Pairing of 26 active electrons in levels of a periodic 6×6 tight-binding lattice: quasi-spin bounds

Above four frozen levels, the model keeps three levels at ε = 0, 1, 2 (in model units), with room for Ω = 10, 4, 4 time-reversed pairs. All 26 electrons are paired (seniority 0). With p_j pairs in level j, and S₊ = Σ S_j₊ creating a pair in any state,
H = 2 p₂ + 4 p₃ − G S₊S₋, G = 0.2.
Bound the lowest energy E in this sector.

Bounds are rounded outwards (lower ones down, upper ones up), and the terms that go into them to the safe side. Gaps come from the printed numbers, unless stated otherwise.

The levels are quasi-spins 5, 2, 2, with S_j₊S_j₋ = p_j(Ω_j − p_j + 1). The Fermi sea p = (10, 3, 0) gives E ≤ 6 − 0.2·(10·1 + 3·2) = 2.8. The total quasi-spin is ≤ 9, so its Casimir gives S₊S₋ ≤ 13·6 = 78 and E ≥ 6 − 0.2·78 = −9.6. The state φ that attains 78 fills each level to 13/18, and has energy (13/18)·24 − 15.6 ≤ 1.74.

Schur complement. The state φ draws 13 of 18 places without replacement, so its energy variance is (13·5/17)·[80/18 − (24/18)²] ≤ 10.197. Orthogonal to φ the quasi-spin is ≤ 8, so S₊S₋ ≤ 12·5 and H ≥ 6 − 0.2·60 = −6. With φ's energy rounded down, the lower root of (1.733 − E)(−6 − E) = 10.197 gives E ≥ −7.15.

Pair vibrations (RPA). Close the lowest two levels, with 14 pairs and energy 8. Let b = S_j₋/√Ω_j above and S_j₊/√Ω_j below. Then b†b is at most the number of excitations and [b, b†] ≤ 1, so Bogoliubov's sum of squares for true bosons, if stable, still bounds H from below. Give the bosons the coupling 0.085, and bound the other 0.115 of G by the Casimir. The modes solve
10/z + 4/(z − 2) + 4/(4 − z) = 1/0.085.
At z = 2.832 the left side is at most 3.5311 + 4.8077 + 3.4247 < 1/0.085, so this chemical potential is stable, and the roots below that are ≤ 0.731 and 2.832. Their shifts from the closed levels give the zero-point energy, and the missing pair counts at the chemical potential, so E ≥ 8 − 2.832 − (0.731 − 0) − (2.832 − 2) − 0.115·78 ≥ −5.37.

Barta. No off-diagonal element of H is positive, so E is at least the least local energy Hψ/ψ of any ψ > 0. With the amplitude Π x_j^p_j on each placement of the 13 pairs, Hψ/ψ = Σ 2ε_j p_j − G[13 + (Σ p_j/x_j)(Σ (Ω_j − p_j) x_j)]. For x = 1, 0.66, 0.32, the five lowest of the 19 fillings p and the highest are
(9, 0, 4): 16 − 0.2·(13 + 21.5·3.64) ≥ −2.26
(10, 3, 0): 6 − 0.2·(13 + 14.546·1.94) ≥ −2.25
(5, 4, 4): 24 − 0.2·(13 + 23.561·5) ≥ −2.17
(8, 1, 4): 18 − 0.2·(13 + 22.016·3.98) ≥ −2.13
(6, 3, 4): 22 − 0.2·(13 + 23.046·4.66) ≥ −2.08
(7, 4, 2): 16 − 0.2·(13 + 19.311·3.64) ≥ −0.66
So E ≥ −2.26.

Two-level pieces. Write H as a sum of two pieces, each with one step of the spectrum and a share of G, so that E is at least the sum of their minima. With q pairs above level k, a piece is tridiagonal in q, for two quasi-spins that Perron–Frobenius makes maximal.
k | piece | quasi-spins | q | lowest ≥
1 | 2 q − 0.098 S₊S₋ | 5, 4 | 3 to 8 | 1.816
2 | 2 q − 0.102 S₊S₋ | 7, 2 | 0 to 4 | −3.956
Piece 1 has diagonal (3.256, 4.276, 5.688, 7.492, 9.688, 12.276) and off-diagonal −0.098·(√200, √360, √432, √392, √240). Shifted by −1.816, its pivots are 1.44, 1.13, 0.802, 0.501, 0.360, 4.1 > 0.
Piece 2 has diagonal (−2.652, −2.08, −1.1, 0.288, 2.084) and off-diagonal −0.102·(√104, √216, √264, √200). Shifted by 3.956, its pivots are 1.30, 1.05, 0.708, 0.365, 0.34 > 0.
Summing both, E ≥ −2.14.

The projected BCS state (S₁₊ + 0.58 S₂₊ + 0.29 S₃₊)¹³|0⟩/13! has a squared norm of about 2.08, the t¹³ coefficient of (1 + t)¹⁰ (1 + 0.3364 t)⁴ (1 + 0.0841 t)⁴. It has ⟨p⟩ ≈ 8.82, 2.81, 1.37 and, from unrounded values, Σ 2ε_j⟨p_j⟩ ≤ 11.0885 and ⟨S₊S₋⟩ ≥ 62.2642, so E ≤ 11.0885 − 0.2·62.2642 ≤ −1.364. Barta's least and greatest local energies Hψ/ψ for a converged ψ > 0 (19 components, 10 ms) give −1.376 ≤ E ≤ −1.375, with ⟨p⟩ ≈ 8.84, 2.81, 1.35. That upper bound is a gain of 4.175 on the sea, of which this projected state misses 0.26%.

The column G = 0.2 gives the gap from each lower bound above to −1.375, as a share of that gain. The other two use their own gains, and retuned, unrounded bounds.
method | G = 0.05 | G = 0.2 | G = 0.8 | time
Casimir | 2141% | 197% | 27% | <1 ms
Schur | 2141% | 138% | 3.3% | <1 ms
bosons | 93% | 96% | 16% | 40 ms
Barta | 212% | 21% | 0.56% | 20 ms
two-level pieces | 362% | 18% | 0.48% | 8 ms